Two-sided bounds for a Dirac particle in the sech well

In the continuum in three dimensions (ħ = c = 1, unit mass), the radial Dirac equations are G′ + κG/r = (1 + E − V)F and F′ − κF/r = (1 − E + V)G, with V = −2.2 sech(0.1r). Bound the lowest level above −1 for κ = −2 (2p3/2) and κ = 1 (2p1/2). Errors are relative to the binding energy 1 − E.

Bounds are rounded outwards (lower ones down, upper ones up). Errors come from the printed numbers.

Eliminating F shows that Q = ∫[(G′ + κG/r)²/(1 + E − V) + (1 − E + V)G²] dr vanishes on an eigenfunction. Its denominator is positive for E > −1, as V ≤ 0. Completing the square with any guess y(r) for −F/G gives Q ≥ ∫(1 + y²)(L − E)G² dr, where L = V + (1 − y² + y′ − 2κy/r)/(1 + y²). So E ≥ inf L. Since Q falls as E rises, any G with Q < 0 at a trial energy under 1 puts a level below it (Talman's minimax). Averages are taken in G². From a simple start, and with coefficients from convex optimization, each step adds the term that does best and can be rounded and proved in interval arithmetic, with near ties going to the shorter formula. A few of the others, picked by rank, are compared with it, using unrounded and uncertified optima. The tables give L at a few radii, the lower bound's error, and the time to round and prove it. Errors are measured from the middle of a validated node count's interval.

Take κ = −2 (2p3/2).
1. With y = 0.26, L = V + (0.9324 + 1.04/r)/1.0676 ≥ −0.921, tightest at r ≈ 3.7.
2. Adding r/√(400 + r²) removes 95% of the error. That gain would be 96% as large with r/(400 + r²) and 30% with r/(0.25 + r²). The constant drops out. With y = 1.4r/√(400 + r²), y′ + 4y/r = 5.6(500 + r²)/(400 + r²)^(3/2) and L ≥ −0.8586, tightest at r ≈ 4.1.
3. Adding r/(400 + r²) removes 97% of the error. That gain would be 65% as large with r/√(25 + r²) and under 1% with a constant. With y = 3.11r/√(400 + r²) − 34.64r/(400 + r²), y′ + 4y/r = 12.44(500 + r²)/(400 + r²)^(3/2) − 34.64(2000 + 3r²)/(400 + r²)² and L ≥ −0.8555, tightest at r ≈ 0 and 4.8.
A node count gives −0.8553889 < E < −0.8553888.
step | L(1) | L(2.6) | L(3.9) | L(5.4) | L(8) | error | time
1 | −0.342 | −0.880 | −0.920 | −0.860 | −0.650 | 3.5% | 20 ms
2 | −0.8511 | −0.8558 | −0.8585 | −0.8550 | −0.8218 | 0.17% | 70 ms
3 | −0.85548 | −0.85542 | −0.85546 | −0.85546 | −0.85312 | 0.0060% | 0.2 s
G = r² e^(−0.62r) has ⟨V⟩ ≈ −2.01207 and ⟨0.62²/(0.166 − V)⟩ ≈ 0.17746, whose sum is below −1.834, so E ≤ −0.834 (1.2%). G = r² e^(−1.89√(r² + 144)) has ⟨V⟩ ≈ −2.02863032 and ⟨(1.89r/√(144 + r²))²/(0.14465 − V)⟩ ≈ 0.17327523, whose sum is below −1.85535, so E ≤ −0.85535 (0.0021%). The Schrödinger equation gives about −0.84710, rest mass included, which these bounds exclude even without the node count.

Take κ = 1 (2p1/2).
1. With y = −1.3/r + 0.23, y′ − 2y/r = 3.9/r² − 0.46/r and L ≥ −0.929, tightest at r ≈ 3.7.
2. Adding e^(−0.1r) removes 94% of the error. That gain would be 99% as large with r/√(100 + r²). With y = −1.15/r + 0.91 − 1.033e^(−0.1r), y′ − 2y/r = 3.45/r² − 1.82/r + 0.1033(20 + r)e^(−0.1r)/r and L ≥ −0.8704, tightest at r ≈ 2.0 and 4.6.
3. Adding r/(100 + r²) removes 93% of the error. That gain would be 94% as large with r e^(−0.1r). With y = −1.243/r + 1.58 − 1.63705e^(−0.1r) − 6.961r/(100 + r²), y′ − 2y/r = 3.729/r² − 3.16/r + 0.163705(20 + r)e^(−0.1r)/r + 6.961(100 + 3r²)/(100 + r²)² and L ≥ −0.86706, tightest at r ≈ 1.7 and 3.9.
A node count gives −0.8667942 < E < −0.8667941.
step | L(1) | L(2.4) | L(3.7) | L(5.3) | L(7) | error | time
1 | −0.653 | −0.873 | −0.928 | −0.872 | −0.743 | 3.3% | 50 ms
2 | −0.8390 | −0.8697 | −0.8690 | −0.8686 | −0.8477 | 0.19% | 0.2 s
3 | −0.86285 | −0.86679 | −0.86703 | −0.86691 | −0.86698 | 0.014% | 0.3 s
G = r² e^(−0.62r) has ⟨V⟩ ≈ −2.01207 and ⟨(3/r − 0.62)²/(0.155 − V)⟩ ≈ 0.16624, whose sum is below −1.845, so E ≤ −0.845 (1.2%). G = r² e^(−1.89√(r² + 144)) has ⟨V⟩ ≈ −2.02863032 and ⟨(3/r − 1.89r/√(144 + r²))²/(0.13325 − V)⟩ ≈ 0.16187123, whose sum is below −1.86675, so E ≤ −0.86675 (0.0024%).

Without the node counts, the best bounds above put E(1) − E(−2) between −0.01171 and −0.01125, which fixes the sign of this spin–orbit splitting.